Choosing N-representability conditions beyond P, Q and G: 10 electrons in 8 orbitals of ketene

Ketene (C₂H₂O, SMILES C=C=O, with its heavy atoms numbered from the left). It lies in the yz plane. Bond lengths in Å: C1–C2 1.29; C2–O 1.16; C1–H5 1.07. We keep 10 electrons in 8 localized RHF/6-31G* orbitals, and freeze the other 12. Filled in the mean field: 1 = sp(O), 2 = σ(C1–H5), 3 = πy(C2–O), 4 = px(O), 5 = πx(C1–C2). Empty: 6 = πy*(C2–O), 7 = πx*(C1–C2–O), 8 = σ*(C1–H5).

H = Σ h_pq E_pq + ½ Σ (pq|rs)(E_pq E_rs − δ_qr E_ps), where E_pq = a_p†a_q + b_p†b_q, and a and b annihilate up and down electrons. Our bounds are for this finite model, defined by these rounded integrals, with h_pq = h_qp, (pq|rs) = (qp|rs) = (rs|pq) and all others zero. Repulsion integrals under 10 were replaced by their mean field. All energies are in millihartree.
h11 = −4985, h22 = −3351, h33 = −4561, h44 = −4673, h55 = −3307, h66 = −3820, h77 = −3428, h88 = −2398, h12 = −4, h23 = −12, h26 = −94, h28 = −277, h36 = 462, h38 = 80, h45 = −132, h47 = −395, h57 = 286, h68 = −61
(11|11) = 887, (11|22) = 170, (11|33) = 613, (11|44) = 677, (11|55) = 232, (11|66) = 471, (11|77) = 359, (11|88) = 166, (22|22) = 684, (22|33) = 212, (22|44) = 201, (22|55) = 409, (22|66) = 281, (22|77) = 359, (22|88) = 640, (33|33) = 626, (33|44) = 600, (33|55) = 296, (33|66) = 527, (33|77) = 405, (33|88) = 206, (44|44) = 705, (44|55) = 282, (44|66) = 487, (44|77) = 412, (44|88) = 196, (55|55) = 482, (55|66) = 383, (55|77) = 451, (55|88) = 400, (66|66) = 572, (66|77) = 467, (66|88) = 272, (77|77) = 498, (77|88) = 351, (88|88) = 652
(13|13) = 67, (14|14) = 86, (16|16) = 45, (17|17) = 24, (25|25) = 23, (26|26) = 17, (27|27) = 18, (28|28) = 153, (34|34) = 29, (36|36) = 143, (45|45) = 13, (46|46) = 12, (47|47) = 81, (57|57) = 117, (58|58) = 15, (67|67) = 18, (78|78) = 13
(11|26) = 23, (11|28) = 16, (11|36) = −194, (11|38) = −23, (11|47) = 162, (11|57) = −70, (22|23) = −21, (22|26) = −62, (22|36) = 47, (22|38) = 16, (22|45) = −24, (22|47) = −50, (22|57) = 96, (22|68) = −19, (33|26) = 30, (33|28) = 24, (33|36) = −107, (33|38) = −22, (33|45) = 23, (33|47) = 84, (33|57) = −87, (44|26) = 25, (44|28) = 23, (44|36) = −130, (44|38) = −21, (44|45) = 18, (44|47) = 131, (44|57) = −84, (55|28) = 84, (55|36) = 67, (55|47) = −61, (55|57) = 24, (55|68) = −17, (66|23) = 17, (66|26) = 35, (66|28) = 43, (66|36) = 18, (66|38) = −13, (66|45) = 31, (66|47) = 11, (66|57) = −95, (77|23) = 10, (77|26) = 11, (77|28) = 72, (77|36) = 41, (77|45) = 19, (77|47) = −30, (77|57) = −42, (77|68) = −14, (88|23) = −20, (88|26) = −56, (88|28) = −17, (88|36) = 45, (88|38) = 18, (88|45) = −23, (88|47) = −49, (88|57) = 96, (88|68) = −17
(13|16) = −52, (14|17) = 42, (23|57) = −10, (25|27) = 19, (25|58) = 16, (25|78) = 14, (26|57) = −29, (27|58) = 14, (27|78) = 13, (28|36) = 10, (28|47) = −14, (28|57) = 32, (28|68) = −23, (34|46) = −13, (34|67) = −13, (36|45) = 13, (36|47) = −85, (36|57) = −14, (45|57) = −36, (56|67) = −10, (57|68) = −10, (58|78) = 14

How cheaply can we bound the energy E of the lowest singlet to within 3? The variational 2-RDM (two-electron reduced density matrix) lower bound, or bootstrap, is a semidefinite program. Its unknowns are the one- and two-body moments (expectation values), and it minimizes ⟨H⟩ under conditions that the true state meets. The moments that it finds, the minimizer, need not be those of any state. They can be taken real, and averaged over spin rotations and the changes of orbitals' signs that leave H unchanged. We start with the sum rules ⟨N⟩ = 10, ⟨E_pq N⟩ = 10⟨E_pq⟩ and ⟨S²⟩ = 0, and with ⟨O†O⟩ ≥ 0 for every O that removes two electrons (the P condition), adds two (Q) or moves one (G). At each step we try further conditions, going on to larger ones, up to a limit, if none gains much. We shortlist them by their results, and from that list keep the cheapest that meets the target, or else the cheapest that gains at least three quarters as much as the best.

For orbital 1, say, α1 = a1†a1, β1 = b1†b1, α1′ = 1 − α1, n1 = E11, m1 = 2 − n1, S1 is its spin, and z1, s1 and d1 project on zero, single and double occupation. A configuration lists the number of electrons in each orbital. The upper bound comes from a truncated configuration-interaction (CI) trial state, here CISDT (up to three electrons moved from 22222000), at −24113.39. Its main configurations, with their weights rounded down, are 22222000 94.0%, 22220020 1.4%, 22022200 1.3%, 22112110 1.3%, 20222002 0.63%, 22202020 0.25%. We build several such states with the help of full CI, which is affordable here, and pick one with a small error. Full CI also guides the search, by showing how much is left to gain. Numbers are computed in floating point unless they are called proved. Proved bounds are rounded outwards. Unproved energies and gains can be off by 1 in their last digit, as we round them so that they add up. Working uses the printed numbers, an expectation value given without working uses the unrounded moments, and a 0 may be a small number rounded.

Step 1. P, Q and G give −24122.70, which leaves a gap of 9.31. We show a few of the moments, rounded, in units of 10⁻⁴. We mostly pick ones that differ a lot from the trial state's, or that a test below depends on.
moment | meaning | trial state | minimizer
z2 | σ(C1–H5) empty | 66 | 99
m2n6 | holes in σ(C1–H5) times electrons in πy*(C2–O) | 21 | 270
m2n8 | holes in σ(C1–H5) times electrons in σ*(C1–H5) | 272 | 395
n6n8 | electrons in πy*(C2–O) times electrons in σ*(C1–H5) | 5 | 282
n7n8 | electrons in πx*(C1–C2–O) times electrons in σ*(C1–H5) | 16 | 244
S2·S3 | spin correlation of σ(C1–H5) and πy(C2–O) | 0 | 14
E62E75 | electrons from σ(C1–H5) to πy*(C2–O) and from πx(C1–C2) to πx*(C1–C2–O) | 707 | 1601
Against the trial state, the minimizer changes the terms of H that move no electrons by +15.7. Among the others, it saves most on moving two electrons from σ(C1–H5) and πx(C1–C2) to πy*(C2–O) and πx*(C1–C2–O) (−5.2), then a pair from σ(C1–H5) to σ*(C1–H5) (−4.9), then a pair from πy(C2–O) to πy*(C2–O) (−4.8).
With K = n6 + n7 + n8 electrons excited, ⟨K(K − 1)⟩/⟨K⟩ would be 1 for double excitations alone. It is 1.02 in the trial state and 1.78 in the minimizer, whose excitations come in larger bunches.

Erdahl's T1 condition is ⟨O†O + OO†⟩ ≥ 0 for any sum O of products of three annihilators. The three-body terms cancel. T2 is like T1, but for products of a creator followed by two annihilators. The negative eigenvalues of the whole T1 matrix, over spin orbitals, add up to −1544 in those units, with most weight on products of the orbitals 258 (18%), 467 (6%), 267 (6%) and 238 (5%). Those of T2 add up to −9049, led by 7†28 (4%), 8†67 (3%), 6†58 (3%) and 6†28 (3%).

To find the numbered tests, we scan thousands of simple inequalities at the minimizer, and pick a few that it breaks, favouring short ones with a large estimated gain. For contrast, we sometimes add one that it meets.

(1) An odd number of electrons in σ(C1–H5), πx*(C1–C2–O) and σ*(C1–H5) leaves a net spin. With Y = m2 + n7 − n8 − 1 and T = S2 − S7 − S8, Y + 2Tz is odd, so its square is at least 1, and averaging over rotations gives 3Y² + 4T² ≥ 3.
⟨Y²⟩ = ⟨1 − m2 − n7 + 3 n8 + 2 z2 + 2 d7 + 2 d8 + 2 m2n7 − 2 m2n8 − 2 n7n8⟩ = 10000 − 208 − 669 + 3(219) + 2(99) + 2(235) + 2(99) + 2(141) − 2(395) − 2(244) = 9650
⟨T²⟩ = ⟨¾ s2 + ¾ s7 + ¾ s8 − 2 S2·S7 − 2 S2·S8 + 2 S7·S8⟩ = ¾(10) + ¾(198) + ¾(22) − 2(8) − 2(−3) + 2(−17) = 128.5
⟨3Y² + 4T² − 3⟩ = 3(9650) + 4(128.5) − 30000 = −536, which is impossible. The trial state gives 203.

(2) W = S2·S6 − 2 S2·S3 vanishes unless σ(C1–H5) has an unpaired electron. If only orbital 6 has one too, W ≥ −¾, and if only 3 has, W ≥ −½. If both have, W is −¼ in the quartet and ¼ ± ½√7 in the doublets. So, rounding down, W ≥ −(9/8) s2.
⟨(9/8) s2 + S2·S6 − 2 S2·S3⟩ = (9/8)(10) + (−15) − 2(14) ≈ −32, which is impossible. The trial state gives 22.7. Mixing in 32/54.7 ≈ 59% of the trial state would repair it, so alone it can close at most that much of the gap.

Braces limit O to some orbitals. Three sets in braces give the orbitals for each of O's three factors. Doublet or quartet limits O to that spin. We can ask that a few orbitals have a positive reduced density matrix, with only the electron numbers and spins that the other orbitals can complete. Its higher moments are new unknowns, shared with any other condition on those orbitals. Three-positivity is ⟨O†O⟩ ≥ 0 for every O with terms of degree one and three, with the three-body moments as new unknowns.
A condition's cost is its number of Lagrange multipliers: one for an equation or inequality, and r(r + 1)/2 for each spin block with r rows, which makes 6304 for P, Q and G. Its least eigenvalue is that of its matrix at the current minimizer, in the moments' units, with a row for each distinct product of operators. Its gain is the rise in the bound when we add it and solve again. A density matrix has a row for each allowed state. Higher moments are chosen to make the least eigenvalue as large as possible, even where kept conditions share them.
To search for good orbitals for a type of condition, we estimate the gains of many choices, solve with up to three of the most promising, and list the best. Other candidates may just take the orbitals of a numbered test. In all we solve with 13 conditions, and list 8.
condition | cost | least eigenvalue | gain
(2) alone | 1 | – | 0.06
density matrix of {2,7,8} | 105 | −2.0 | 0.35
density matrix of {2,6,8} | 105 | −3.8 | 1.68
quartet T1 on {2,4,5,6,7,8} | 210 | −26 | 1.04
(2) for every choice of orbitals | 336 | – | 0.11
T2 on {6,7,8}†{2,5}{6,8} | 378 | −42 | 0.72
doublet T1 on {2,8}{2,6,8}{3,4,5,6,7,8} | 820 | −59 | 2.46
three-positivity on {2,6,8} | 1094 | −39 | 1.66
We keep doublet T1 on {2,8}{2,6,8}{3,4,5,6,7,8}, and the gap falls to 6.85.

Step 2.
moment | meaning | trial state | minimizer
z2 | σ(C1–H5) empty | 66 | 85
m3n8 | holes in πy(C2–O) times electrons in σ*(C1–H5) | 8 | 203
m5n7 | holes in πx(C1–C2) times electrons in πx*(C1–C2–O) | 652 | 799
n6n8 | electrons in πy*(C2–O) times electrons in σ*(C1–H5) | 5 | 242
E63² | a pair from πy(C2–O) to πy*(C2–O) | −2236 | −2516
⟨K(K − 1)⟩/⟨K⟩ is 1.74, against 1.02 in the trial state.

The negative eigenvalues of T1 add up to −1084, led by 567 (10%), 357 (9%), 457 (7%) and 356 (6%). Those of T2 add up to −6329, led by 5†47 (3%), 4†57 (3%), 7†28 (2%) and 6†57 (2%).

(3) An odd number of electrons in px(O), πx(C1–C2) and πx*(C1–C2–O) leaves a net spin. With Y = m4 + m5 − n7 − 1 and T = S4 + S5 + S7, Y + 2Tz is odd, so 3Y² + 4T² ≥ 3.
⟨Y²⟩ = ⟨1 − m4 − m5 + 3 n7 + 2 z4 + 2 z5 + 2 d7 + 2 m4m5 − 2 m4n7 − 2 m5n7⟩ = 10000 − 278 − 421 + 3(613) + 2(52) + 2(181) + 2(220) + 2(129) − 2(403) − 2(799) = 9900
⟨T²⟩ = ⟨¾ s4 + ¾ s5 + ¾ s7 + 2 S4·S5 + 2 S4·S7 + 2 S5·S7⟩ = ¾(173) + ¾(59) + ¾(172) + 2(7) + 2(−111) + 2(−30) = 35
⟨3Y² + 4T² − 3⟩ = 3(9900) + 4(35) − 30000 = −160, which is impossible. The trial state gives 93. So alone it can close at most 160/253 ≈ 63% of the gap.

(4) The spin of πx*(C1–C2–O) can couple to σ(C1–H5) only while that holds one electron, and S2·S7 is −¾ in a singlet and ¼ in a triplet. So S2·S7 ≤ ¼ s2.
⟨¼ s2 − S2·S7⟩ = ¼(16) − 9 = −5, which is impossible. The trial state gives 6.4. So alone it can close at most 5/11.4 ≈ 44% of the gap.

(5) This tests the amplitude for moving two electrons from σ(C1–H5) and πx(C1–C2) to πy*(C2–O) and πx*(C1–C2–O) with the T2 operators u = b2†a2a5, v = b6†a2a7 and w = b2†a6a7, writing (u,v) for ⟨u†v + vu†⟩.
(u,u) = ⟨α2β2′α5 + α2′β2α5′⟩ = ⟨½ m2 − z2 + ⅔ S2·S5⟩ = ½(185) − 85 + ⅔(−10) ≈ 0.8
(v,v) = ⟨α2β6′α7 + α2′β6α7′⟩ = ⟨½ n7 + ¼ m2n6 − ¼ m2n7 − ¼ n6n7 + ⅓ S2·S6 + ⅓ S2·S7 + ⅓ S6·S7⟩ = ½(613) + ¼(212) − ¼(126) − ¼(276) + ⅓(−7) + ⅓(9) + ⅓(19) = 266
(w,w) = ⟨β2′α6α7 + β2α6′α7′⟩ = ⟨1 − ½ m2 − ½ n6 − ½ n7 + ¼ m2n6 + ¼ m2n7 + ¼ n6n7 + ⅓ S2·S6 + ⅓ S2·S7 + ⅓ S6·S7⟩ = 10000 − ½(185) − ½(573) − ½(613) + ¼(212) + ¼(126) + ¼(276) + ⅓(−7) + ⅓(9) + ⅓(19) = 9475
(u,v) = ⟨−a7†b2†b6a5⟩ = ⟨−⅙ E25E76 − ⅓ E75E26⟩ = −⅙(113) − ⅓(−193) = 45.5
(u,w) = ⟨a6†a7†a5a2⟩ = ⟨⅙ E62E75 − ⅙ E72E65⟩ = ⅙(1243) − ⅙(−751) ≈ 332
(v,w) = ⟨−a6†b6†b2a2⟩ = ⟨−½ E62²⟩ = −½(−266) = 133
For O = 20u − 3v − w, (O,O) = 400(0.8) + 9(266) + 9475 − 120(45.5) − 40(332) + 6(133) = −5753, which is impossible. The trial state gives 5549.

We solve with 15 conditions, and list 11.
condition | cost | least eigenvalue | gain
(3) alone | 1 | – | 0.05
(4) alone | 1 | – | 0.02
(4) for every choice of orbitals | 56 | – | 0.03
density matrix of {2,6,8} | 105 | −2.2 | 0.75
density matrix of {4,5,7} | 105 | −2.6 | 0.62
T2 on {2,6}†{2,6}{5,7} | 172 | −28 | 0.62
quartet T1 on {2,3,4,5,6,7,8} | 630 | −21 | 0.72
density matrix of {2,5,6,7} | 902 | −1.0 | 1.14
doublet T1 on {4,5}{3,4,5,7,8}{3,4,6,7,8} | 1176 | −34 | 0.82
T2 on {2,6}†{2,4,5}{2,6,7,8} | 1334 | −29 | 0.96
T1 on {4,5}{2,4,7}{3,5,6,7,8} | 1366 | −33 | 0.85
We keep the density matrix of {2,5,6,7}, and the gap falls to 5.71.

Step 3.
moment | meaning | trial state | minimizer
m2n6 | holes in σ(C1–H5) times electrons in πy*(C2–O) | 21 | 168
m4n7 | holes in px(O) times electrons in πx*(C1–C2–O) | 296 | 411
n6n8 | electrons in πy*(C2–O) times electrons in σ*(C1–H5) | 5 | 172
E63² | a pair from πy(C2–O) to πy*(C2–O) | −2236 | −2511
E75² | a pair from πx(C1–C2) to πx*(C1–C2–O) | −2371 | −2546
⟨K(K − 1)⟩/⟨K⟩ is 1.52, against 1.02 in the trial state.

The negative eigenvalues of T1 add up to −679, led by 357 (9%), 457 (8%), 477 (8%) and 567 (7%). Those of T2 add up to −3847, led by 5†47 (4%), 4†57 (3%), 7†28 (3%) and 5†57 (3%).

(6) This tests the amplitude for moving a pair from πx(C1–C2) to πx*(C1–C2–O) with the T1 operators u = a4a7b7, v = a5a7b7 and w = a4a5b5.
(u,u) = ⟨α4α7β7 + α4′α7′β7′⟩ = ⟨½ m4 + d7 − ½ m4n7⟩ = 154
(v,v) = ⟨α5α7β7 + α5′α7′β7′⟩ = ⟨½ m5 + d7 − ½ m5n7⟩ = 39
(w,w) = ⟨α4α5β5 + α4′α5′β5′⟩ = ⟨1 − ½ m4 − m5 + z5 + ½ m4m5⟩ = 9687
(u,v) = ⟨−a5†a4 + a5†a4α7 + a5†a4β7⟩ = ⟨−½ E54 + ½ E54n7⟩ = 41
(u,w) = ⟨a7†b7†b5a5⟩ = ⟨½ E75²⟩ = −1273
(v,w) = ⟨−a7†b7†b5a4⟩ = ⟨−½ E74E75⟩ = −190
For O = 8u − 2v + w, (O,O) = 64(154) + 4(39) + 9687 − 32(41) + 16(−1273) − 4(−190) = −1221, which is impossible. The trial state gives 589. So alone it can close at most 1221/1810 ≈ 67% of the gap.

We solve with 22 conditions, and list 12. From a long list like this one we also drop some at random, but never the best of all.
condition | cost | least eigenvalue | gain
(6) alone | 1 | – | 0.12
density matrix of {4,5,7} | 105 | −2.5 | 0.46
T2 on {4,5,7} | 423 | −25 | 0.21
T2 on {3,5,6,7}†{4,7}{3,4,5} | 1200 | −18 | 0.22
doublet T1 on {2,4,5}{4,7,8}{2,3,5,7,8} | 1431 | −28 | 0.47
density matrices of {1,4,5,7} and {4,5,7,8} | 1804 | −0.72 | 0.68
T1 on {2,3,4,5,7,8} | 2695 | −29 | 0.52
doublet T1 on {2,4,5}{4,6,7,8}{2,3,4,5,7,8} | 3240 | −29 | 0.71
quartet T2 on {2,4,5,7}†{2,4,5,6,7,8}{3,4,5,6,7,8} | 3570 | −21 | 0.73
three-positivity on {4,5,7,8} | 5732 | −20 | 0.52
T1 on {2,3,4,5,6,7,8} | 6958 | −32 | 1.25
T2 on {2,4,5,6,7,8}†{2,5,7}{4,5,7,8} | 8745 | −46 | 0.93
We keep T1 on {2,3,4,5,6,7,8}, and the gap falls to 4.46.

Step 4. The unit is now 10⁻⁵.
moment | meaning | trial state | minimizer
z1 | sp(O) empty | 50 | 83
m3n8 | holes in πy(C2–O) times electrons in σ*(C1–H5) | 77 | 1064
n6n8 | electrons in πy*(C2–O) times electrons in σ*(C1–H5) | 46 | 1130
E63² | a pair from πy(C2–O) to πy*(C2–O) | −22364 | −24785
E81E16 | electrons from sp(O) to σ*(C1–H5) and from πy*(C2–O) to sp(O) | 4 | 49
Against the trial state, the minimizer changes the terms of H that move no electrons by +10.8. Among the others, it saves most on moving a pair from πy(C2–O) to πy*(C2–O) (−3.5), then a pair from σ(C1–H5) to σ*(C1–H5) (−2.4), then a pair from πx(C1–C2) to πx*(C1–C2–O) (−2.1).
⟨K(K − 1)⟩/⟨K⟩ is 1.38, against 1.02 in the trial state.

The negative eigenvalues of T1 add up to −393, led by 366 (12%), 466 (12%), 166 (10%) and 167 (9%). Those of T2 add up to −11431, led by 5†47 (3%), 5†57 (3%), 5†17 (3%) and 2†27 (2%).

T2′ extends T2 by letting each of its two squares add its own single annihilators, on any of the same orbitals, to O.
(7) This tests the amplitude for moving an electron from πy*(C2–O) to σ*(C1–H5) with the T2′ operators u = b1†a1b6, v = α1′a8, w = β1′a8 and x = b1†a1b8.
(u,u) = ⟨α1β1′β6 + α1′β1β6′⟩ = ⟨½ m1 − z1 − ⅔ S1·S6⟩ = ½(168) − 83 − ⅔(−1) ≈ 1.7
(v,v) = ⟨α1′α8 + α1′α8′⟩ = ⟨½ m1⟩ = ½(168) = 84
(w,w) = ⟨β1′α8 + β1′α8′⟩ = ⟨½ m1⟩ = ½(168) = 84
(x,x) = ⟨α1β1′β8 + α1′β1β8′⟩ = ⟨½ m1 − z1 − ⅔ S1·S8⟩ = ½(168) − 83 − ⅔(−5) ≈ 4.3
(u,v) = ⟨−a8†b1†b6a1⟩ = ⟨⅙ E86m1 − ⅓ E81E16⟩ = ⅙(15) − ⅓(49) ≈ −13.8
(u,w) = ⟨a8†b1†b6a1⟩ = ⟨−⅙ E86m1 + ⅓ E81E16⟩ = −⅙(15) + ⅓(49) ≈ 13.8
(u,x) = ⟨−b8†b6α1′ + b8†b6β1′⟩ = ⟨−⅙ E86m1 + ⅓ E81E16⟩ = −⅙(15) + ⅓(49) ≈ 13.8
(v,w) = ⟨α1′β1′⟩ = ⟨z1⟩ = 83
(v,x) = ⟨−a1†b8†b1a8⟩ = ⟨⅔ S1·S8⟩ = ⅔(−5) ≈ −3.3
(w,x) = ⟨a1†b8†b1a8⟩ = ⟨−⅔ S1·S8⟩ = −⅔(−5) ≈ 3.3
For O = 5u + 3v − 3w − x, (O,O) = 25(1.7) + 9(84) + 9(84) + 4.3 + 30(−13.8) − 30(13.8) − 10(13.8) − 18(83) − 6(−3.3) + 6(3.3) ≈ −862, which is impossible. The trial state gives 0.2.

We solve with 12 conditions, and list 10.
condition | cost | least eigenvalue | gain
(7) alone | 1 | – | 0.00
T2′ on {1}†{1}{6,8} | 58 | −23 | 0.01
density matrix of {2,3,6,8} | 902 | −3.8 | 0.28
density matrices of {2,3,6,8} and {4,5,7,8} | 1804 | −3.8 | 0.40
three-positivity on {2,3,6,8} | 5732 | −102 | 0.23
T2 on {2,4,5,6,7,8}†{2,5,7}{4,5,7,8} | 8745 | −89 | 0.23
T2 on {3,4,5,6,7} | 9150 | −123 | 0.18
all of T1 | 15792 | −50 | 0.15
T2 on {2,3,4,5,6,7,8}†{3,4,5,6,7}{3,4,5,6,7} | 17885 | −156 | 0.34
three-positivity on {2,5,6,7,8} | 21330 | −136 | 0.83
We keep three-positivity on {2,5,6,7,8}, and the gap falls to 3.63.

Step 5. The unit is now 10⁻⁴.
moment | meaning | trial state | minimizer
m5 | holes in πx(C1–C2) | 342 | 395
n6 | electrons in πy*(C2–O) | 471 | 542
n7 | electrons in πx*(C1–C2–O) | 569 | 631
E63² | a pair from πy(C2–O) to πy*(C2–O) | −2236 | −2471
E75² | a pair from πx(C1–C2) to πx*(C1–C2–O) | −2371 | −2572

The negative eigenvalues of T1 add up to −20, led by 466 (18%), 366 (16%), 577 (13%) and 477 (10%). Those of T2 add up to −635, led by 3†46 (5%), 5†47 (4%), 4†35 (4%) and 5†57 (3%).

We solve with 6 conditions, and list 5.
condition | cost | least eigenvalue | gain
density matrix of {1,4,5,7} | 902 | −0.09 | 0.14
doublet T1 | 14196 | −3.9 | 0.08
all of T1 | 15792 | −3.9 | 0.09
three-positivity on {3,4,5,6,7} | 21330 | −10 | 0.50
quartet T2 | 25200 | −5.9 | 0.31
We keep three-positivity on {3,4,5,6,7}, and the gap falls to 3.13.

Step 6. The unit is now 10⁻⁵.
moment | meaning | trial state | minimizer
m5 | holes in πx(C1–C2) | 3417 | 3881
n6 | electrons in πy*(C2–O) | 4710 | 5255
n7 | electrons in πx*(C1–C2–O) | 5689 | 6265
E63² | a pair from πy(C2–O) to πy*(C2–O) | −22364 | −24152
E82² | a pair from σ(C1–H5) to σ*(C1–H5) | −15480 | −16905

The negative eigenvalues of T1 add up to −154, led by 366 (27%), 577 (17%), 466 (12%) and 477 (10%). Those of T2 add up to −2411, led by 3†36 (4%), 7†28 (3%), 5†57 (3%) and 3†46 (2%).

(8) X = m4 + m5 − n7, or 4 less the electrons in px(O), πx(C1–C2) and πx*(C1–C2–O), takes integer values, so X² ≥ X.
⟨X⟩ = ⟨m4 + m5 − n7⟩ = 2425 + 3881 − 6265 = 41
⟨X²⟩ = ⟨m4 + m5 + n7 + 2 z4 + 2 z5 + 2 d7 + 2 m4m5 − 2 m4n7 − 2 m5n7⟩ = 2425 + 3881 + 6265 + 2(340) + 2(1717) + 2(2164) + 2(128) − 2(3197) − 2(7392) = 91
⟨½X(X − 1)⟩ = ½(91) − ½(41) = 25, so it holds. The trial state gives 58.

condition | cost | least eigenvalue | gain
quartet T1 | 1596 | −0.46 | 0.00
all of T1 | 15792 | −33 | 0.04
quartet T2 | 25200 | −26 | 0.06
T2 on {2,3,4,5,6,7,8}†{2,4,5,7}{3,4,5,6,7,8} | 45402 | −44 | 0.37
We keep T2 on {2,3,4,5,6,7,8}†{2,4,5,7}{3,4,5,6,7,8}, and the gap falls to 2.76.

These six additions cost 96742, and meet the target. Leaving out each addition in turn would lose 0.00, 0.01, 0.04, 0.26, 0.11 and 0.37. So three-positivity on {3,4,5,6,7}, the costliest that the target can spare, could now be dropped, which would save 21330 and leave a gap of 2.87. For comparison, P, Q and G would leave 4.49 with all of T1 at a cost of 15792, or 2.14 with all of T2′ at a cost of 164856.

For the conditions that we kept, the Lagrange multipliers write H as a constant plus terms with nonnegative expectation values (a sum-of-squares certificate, too long to print). Rounding them and the trial state, checking in exact arithmetic and rounding the result outwards proves −24116.16 ≤ E ≤ −24113.38.
Evaluating the certificate in the trial state shows where the remaining gap is, rounded so as to add up: 0.16 in P, 0.40 in Q, 0.53 in G, 0.01 in the density matrix of {2,5,6,7}, 0.03 in T1 on {2,3,4,5,6,7,8}, 0.39 in three-positivity on {2,5,6,7,8}, 0.37 in three-positivity on {3,4,5,6,7} and 0.87 in T2 on {2,3,4,5,6,7,8}†{2,4,5,7}{3,4,5,6,7,8}. The other condition has under 0.01. Full CI gives −24115.33, so 1.94 of the gap is the trial state's own error.